Counting the levels of the Hellmann pseudopotential

In the continuum in three dimensions, H = −½∇² + V(r) in atomic units, with V(r) = −1/r + 5e^(−0.5r)/r. For E = −0.01, −0.02 and −0.04, limit the number N(ℓ) of levels below E with angular momentum ℓ, and the total Σ(2ℓ + 1)N(ℓ).

Limits and their constants are rounded outwards to the digits shown (lower ones down, upper ones up), before being turned into whole counts. The tables' limits and the percentages come from the printed numbers.

In t = ln r, N(ℓ) counts the levels of −d²/dt² − q below −λ², where λ = ℓ + ½ and q = r²(E − V)/0.5. At E = −0.01, q = r(2 − 0.02r − 10e^(−0.5r)), which peaks at r ≈ 50 and vanishes at 3.29 and 100. As q ≤ 50 ≤ 7.5², only ℓ ≤ 6 can count (Hardy). Each nodal interval needs its own share of ∫q₊^p dt, where q₊ = max(q, 0) (Bargmann for p = 1, otherwise Glaser–Martin–Grosse–Thirring):
∫q₊ dt ≈ 89.668, times 1/2, gives N ≤ 44.84/λ
∫q₊² dt ≈ 3251.9, times 3/16, gives N ≤ 609.8/λ³
∫q₊⁴ dt ≈ 5697700, times 945/8192, gives N ≤ 657300/λ⁷
Solvable wells in t, with y ∝ r^b, give both limits. Morse's c + A(2y − y²) has ⌈(√A − √(λ² − c))/|b| − ½⌉ levels. A negative count means none. Interval arithmetic proves:
(a) Aimed at ℓ = 0, y = r/50 allows q ≥ −8.02 + 58(2y − y²), so N ≥ ⌈7.115 − √(λ² + 8.02)⌉.
(b) Aimed at ℓ = 0, y = r/50 allows q ≤ 50(2y − y²), so N ≤ ⌈6.572 − λ⌉.
The table has the three integral limits that depend on λ, which are to be rounded down, and the lettered ones, which are to be rounded up. Then come the range that all the limits prove, and the true N from a validated node count.
ℓ | p=1 | p=2 | p=4 | (a) | (b) | proved | N
0 | 89.7 | 4880 | 84200000 | 4.23 | 6.08 | 5–7 | 5
1 | 29.9 | 181 | 38500 | 3.91 | 5.08 | 4–6 | 5
2 | 17.94 | 39.1 | 1080 | 3.33 | 4.08 | 4–5 | 4
3 | 12.9 | 14.3 | 103 | 2.61 | 3.08 | 3–4 | 3
4 | 9.97 | 6.70 | 17.6 | 1.79 | 2.08 | 2–3 | 3
5 | 8.16 | 3.67 | 4.32 | 0.92 | 1.08 | 1–2 | 2
6 | 6.90 | 2.23 | 1.35 | 0.02 | 0.08 | 1 | 1
The total, 123, is bracketed by 5 + 12 + 20 + 21 + 18 + 11 + 13 = 100 and 7 + 18 + 25 + 28 + 27 + 22 + 13 = 140. For ℓ ≤ 6, Bargmann alone allows 592, and all the integrals 445. Numerically, as λ rises from ½, N drops at λ ≈ 2.15, 3.48, 4.56, 5.57 and 6.57. These have Σλ ≈ 22.33 and Σλ³ ≈ 603.3, which are 50% and 99% of their Lieb–Thirring limits, 44.84 and 609.8.

At E = −0.02, q = r(2 − 0.04r − 10e^(−0.5r)), which peaks at r ≈ 25 and vanishes at 3.36 and 50.0. As q ≤ 25 ≤ 5.5², only ℓ ≤ 4 can count. The integrals are about 39.778, 757.71 and 345080, so N ≤ 19.89/λ, 142.1/λ³ and 39810/λ⁷.
(a) Aimed at ℓ = 0, y = r/25 allows q ≥ −9.01 + 34(2y − y²), so N ≥ ⌈5.330 − √(λ² + 9.01)⌉.
(b) Aimed at ℓ = 0, y = r/25 allows q ≤ 25(2y − y²), so N ≤ ⌈4.500 − λ⌉.
ℓ | p=1 | p=2 | p=4 | (a) | (b) | proved | N
0 | 39.8 | 1140 | 5100000 | 2.28 | 4.00 | 3–4 | 3
1 | 13.3 | 42.2 | 2330 | 1.97 | 3.00 | 2–3 | 3
2 | 7.96 | 9.10 | 65.3 | 1.42 | 2.00 | 2 | 2
3 | 5.69 | 3.32 | 6.19 | 0.71 | 1.00 | 1 | 1
4 | 4.42 | 1.56 | 1.07 | −0.08 | 0.00 | 0 | 0
The total, 29, is bracketed by 3 + 6 + 10 + 7 = 26 and 4 + 9 + 10 + 7 = 30.

At E = −0.04, q = 2r(1 − 0.04r − 5e^(−0.5r)), which peaks at r ≈ 13 and vanishes at 3.52 and 25.0. As q ≤ 12.29 ≤ 4.5², only ℓ ≤ 3 can count. The integrals are about 15.015, 144.34 and 16331, so N ≤ 7.508/λ, 27.07/λ³ and 1884/λ⁷.
Pöschl and Teller's c + Ay/(1 + y)² has ⌈(√(A + b²/4) − 2√(λ² − c))/b − ½⌉ levels.
(a) Aimed at ℓ = 0, y = r/13 allows q ≥ −10.82 + 23(2y − y²), so N ≥ ⌈4.295 − √(λ² + 10.82)⌉.
(b) Aimed at ℓ = 2, y = (r/12)³ allows q ≤ 1 + 52y/(1 + y)², so N ≤ ⌈1.956 − 2√(λ² − 1)/3⌉ for λ² > 1.
(c) Aimed at ℓ = 0, y = (r/11)⁴ allows q ≤ 0.03 + 104y/(1 + y)², so N ≤ ⌈2.099 − √(λ² − 0.03)/2⌉.
ℓ | p=1 | p=2 | p=4 | (a) | (b) | (c) | proved | N
0 | 15.1 | 217 | 242000 | 0.96 | none | 1.87 | 1–2 | 2
1 | 5.01 | 8.03 | 111 | 0.67 | 1.22 | 1.36 | 1–2 | 1
2 | 3.01 | 1.74 | 3.09 | 0.16 | 0.43 | 0.86 | 1 | 1
3 | 2.15 | 0.64 | 0.30 | −0.51 | −0.28 | 0.36 | 0 | 0
The total, 10, is bracketed by 1 + 3 + 5 = 9 and 2 + 6 + 5 = 13.